The critical coupling of a well with an algebraic tail in three dimensions

(a) A particle in three dimensions has H = p² − λv, with ħ = 1, v = y⁴ and y = 1/(1 + r²). Enclose the coupling λ₁ above which it has a negative level.
(b) Enclose the coupling λ₁ above which it has a negative level with angular momentum ℓ = 1. The rest is as in (a).

Bounds are rounded outwards (lower ones down, upper ones up), and β is rounded up. Gaps and percentages come from the rounded numbers as printed.

(a) The lowest state f is radial. Here ∇²f = f″ + 2f′/r, with weight r². Below, f, g, h and both sides of the rule for −∇² carry an unwritten factor √y, which gives the zero-energy decay. Let G invert f ↦ −∇²f; here −∇² takes yⁿ to (4n + 2)[(n + 3/2)yⁿ⁺² − nyⁿ⁺¹]. Then 1/λ₁ is the top eigenvalue of the positive Birman–Schwinger operator K = Gv. The trace of K is ∫rv dr = 1/6, so λ₁ ≥ 6.

For f > 0 and g = Kf, −∇²g = vf, so Barta's inequality and the Rayleigh quotient of g give inf f/g ≤ λ₁ ≤ ∫vfg/∫vg². Integrals use ∫yⁿ⁺¹/∫yⁿ = (2n − 1)/(2(n + 1)) with that factor squared and the weight, in units of ∫y².

With f = 1, vf = y⁴ and g = (1/105)h, where h = 8 + 4y + 3y².
  (8 + 4y + 3y²)(f/g − 7) = 49 − 28y − 21y² = (1 − y)(49 + 21y) ≥ 0
  ∫vfh = 5/2 + 7/8 + 63/128 = 495/128
  ∫vh² = 20 + 14 + 21/2 + 99/32 + 3861/4096 = 198805/4096
So λ₁ ≥ 7 and λ₁ ≤ 105·(495/128)/(198805/4096) < 8.366.

By the trace, K's other eigenvalues are at most 1/6 − 39761/332640 ≤ 0.048 = β. This f has ∫vf² = 5/16, and Temple's inequality for K gives λ₁ ≥ (∫vfg − β∫vf²)/(∫vg² − β∫vfg) = (33/896 − 0.048·(5/16))/(39761/9031680 − 0.048·(33/896)) > 8.286.

So 8.286 ≤ λ₁ ≤ 8.366, a gap of 0.96% of λ₁ itself. Numerically (uncertified) λ₁ ≈ 8.3452. On the same scale the lower bounds 6.000, 7.000 and 8.286 miss it by 28%, 16% and 0.71%, and the upper by 0.25%.

(b) Writing ψ = rYf(r), with Y a spherical harmonic, makes f a radial function in 5 dimensions, with ∇²f = f″ + 4f′/r and weight r⁴. Below, f, g, h and both sides of the rule for −∇² carry an unwritten factor y^(3/2), which gives the zero-energy decay. Let G invert f ↦ −∇²f; here −∇² takes yⁿ to (4n + 6)[(n + 5/2)yⁿ⁺² − nyⁿ⁺¹]. The trace of K is ∫rv dr/3 = 1/18, so λ₁ ≥ 18.

Integrals use ∫yⁿ⁺¹/∫yⁿ = (2n + 1)/(2(n + 3)) with that factor squared and the weight, in units of ∫y².

With f = 1, vf = y⁴ and g = (1/945)h, where h = 8 + 12y + 15y².
  (8 + 12y + 15y²)(f/g − 27) = 729 − 324y − 405y² = (1 − y)(729 + 405y) ≥ 0
  ∫vfh = 7/3 + 9/4 + 495/256 = 5005/768
  ∫vh² = 56/3 + 36 + 99/2 + 2145/64 + 32175/2048 = 942445/6144
So λ₁ ≥ 27 and λ₁ ≤ 945·(5005/768)/(942445/6144) < 40.2.

So 27.0 ≤ λ₁ ≤ 40.2, a gap of 34% of λ₁ itself. Numerically (uncertified) λ₁ ≈ 39.12. On the same scale the lower bounds 18.0 and 27.0 miss it by 54% and 31%, and the upper by 2.8%.